Vibrational levels v = 0 to 6 of ²⁴Mg¹³C⁺

The ⁴Σ⁻ state of ²⁴Mg¹³C⁺, not rotating and with electron spin ignored, is modelled in cm⁻¹ on the whole line by

H = −7.217 d²/dx² + V, V = 14060y² + 2400y³ − 1300y⁴ − 2600y⁵, y = 1 − e⁻ˣ < 1.

Here x = 1.9(r − 1.982) for a bond length r in Å, and the reduced mass 8.432 u gives the kinetic coefficient K = 7.217. V was fitted to CCSD(T)/def2-TZVPP energies from 1.72 to 2.54 Å (rms error 10 cm⁻¹ about its unrounded minimum) and made to keep a single well outside that range; the rounded numbers define H.

Enclose the eigenvalues E₀ < … < E₆. Could a single Morse curve have these 7 levels? All claims are about this model, not about experiment.

Bounds, including derived ones and any figure marked "at least", are rounded outwards (lower ones down, upper ones up). Unless stated otherwise, widths and differences come from the printed numbers.

A lower bound on E₆ from a trial function needs one on E₇ first. The Morse curve M = 12560y² lies under V, since V − M ≈ 1500y² + 2400y³ − 1300y⁴ − 2600y⁵ is never negative for y ≤ 1 (Sturm's theorem). Its levels, 602.1479(v + ½) − 7.217(v + ½)², are lower bounds by the min–max principle: E₀ ≥ 299.2, E₁ ≥ 886.9, E₂ ≥ 1460.2, E₃ ≥ 2019.1, E₄ ≥ 2563.5, E₅ ≥ 3093.4, E₆ ≥ 3609.0 and E₇ ≥ 4110.1.

As trial functions take φ_v = exp(−(43.7 − v)x − 43.7e⁻ˣ) L_v^(87.4 − 2v)(87.4e⁻ˣ), with L a Laguerre polynomial. They are the eigenfunctions of a Morse curve close to 13782(y + 0.0114)², and their mean energies ε and variances σ² are rational. Kato's inequalities, ε − σ²/(β − ε) ≤ E_v ≤ ε + σ²/(ε − α) for E_(v−1) ≤ α < ε < β ≤ E_(v+1), pass each level's best bound so far to its neighbour. Going down, the first step is 3847.001 − 2176.9/(4110.1 − 3847.001) for E₆. Going up from E₀ ≤ 317.49, the first step is 940.037 + 1393.7/622.547 for E₁.

v | ε | σ² | lower | upper
0 | 317.489 | 704.68 | 316.35 | 317.49
1 | 940.037 | 1393.7 | 937.74 | 942.28
2 | 1549.450 | 1251.0 | 1547.34 | 1551.52
3 | 2145.269 | 990.15 | 2143.56 | 2146.94
4 | 2727.063 | 987.57 | 2725.31 | 2728.77
5 | 3294.430 | 1385.8 | 3291.88 | 3296.89
6 | 3847.001 | 2176.9 | 3838.72 | 3850.96

Lehmann's method uses all functions at once: if (H − λ)(H − 4110.1) is negative on a j-dimensional space, at least j levels lie between λ and 4110.1, and as at most 7 lie below that, E_(7−j) > λ. Take exp(−(37.7 + k)x − 43.7e⁻ˣ) for k = 0, …, N − 1, which span φ₀ to φ₆ at N = 7. With Ritz values from above, the widths for some of the levels, in parts per million of the fundamental (623.5 cm⁻¹), are as follows. The first row is the table above, and the others are taken before rounding. Only the first row's time includes optimizing the exponents.

functions | E₀ | E₁ | E₃ | E₄ | E₅ | E₆ | time
one each | 1800 | 7300 | 5400 | 5500 | 8000 | 20000 | 700 ms
N = 7 | 0.013 | 1.2 | 280 | 800 | 2000 | 10000 | 9 ms
N = 11 | <0.001 | <0.001 | 0.0070 | 0.092 | 0.23 | 180 | 10 ms
N = 15 | <0.001 | <0.001 | <0.001 | <0.001 | <0.001 | 0.012 | 20 ms

Combining the same 7 functions divides the width by 140000 for E₀, and by 2.0 for E₆. For v = 2 and 3, ε is provably below E_v (by up to 0.27), so the mean alone would have been a false upper bound. The best of these enclosures for ²⁴Mg¹³C⁺, rounded outwards, are:

v | E_v | E_v − 2E_(v−1) + E_(v−2)
0 | [316.44046, 316.44047] | –
1 | [939.98522, 939.98523] | –
2 | [1549.72221, 1549.72222] | [−13.80779, −13.80775]
3 | [2145.43764, 2145.43765] | [−14.02158, −14.02154]
4 | [2726.89655, 2726.89656] | [−14.25654, −14.25650]
5 | [3293.84582, 3293.84583] | [−14.50966, −14.50962]
6 | [3846.01758, 3846.01760] | [−14.77753, −14.77748]

A Morse spectrum has equal second differences, so these levels are not one. Extrapolating it from the lowest three gives 15E₂ − 24E₁ + 10E₀ for v = 6. That lies in [3850.59223, 3850.59272], and is too high by at least 4.5 cm⁻¹.

Gaps and ratios use the printed bounds unless stated. Intermediate decimals and uncertified values are each rounded from full precision.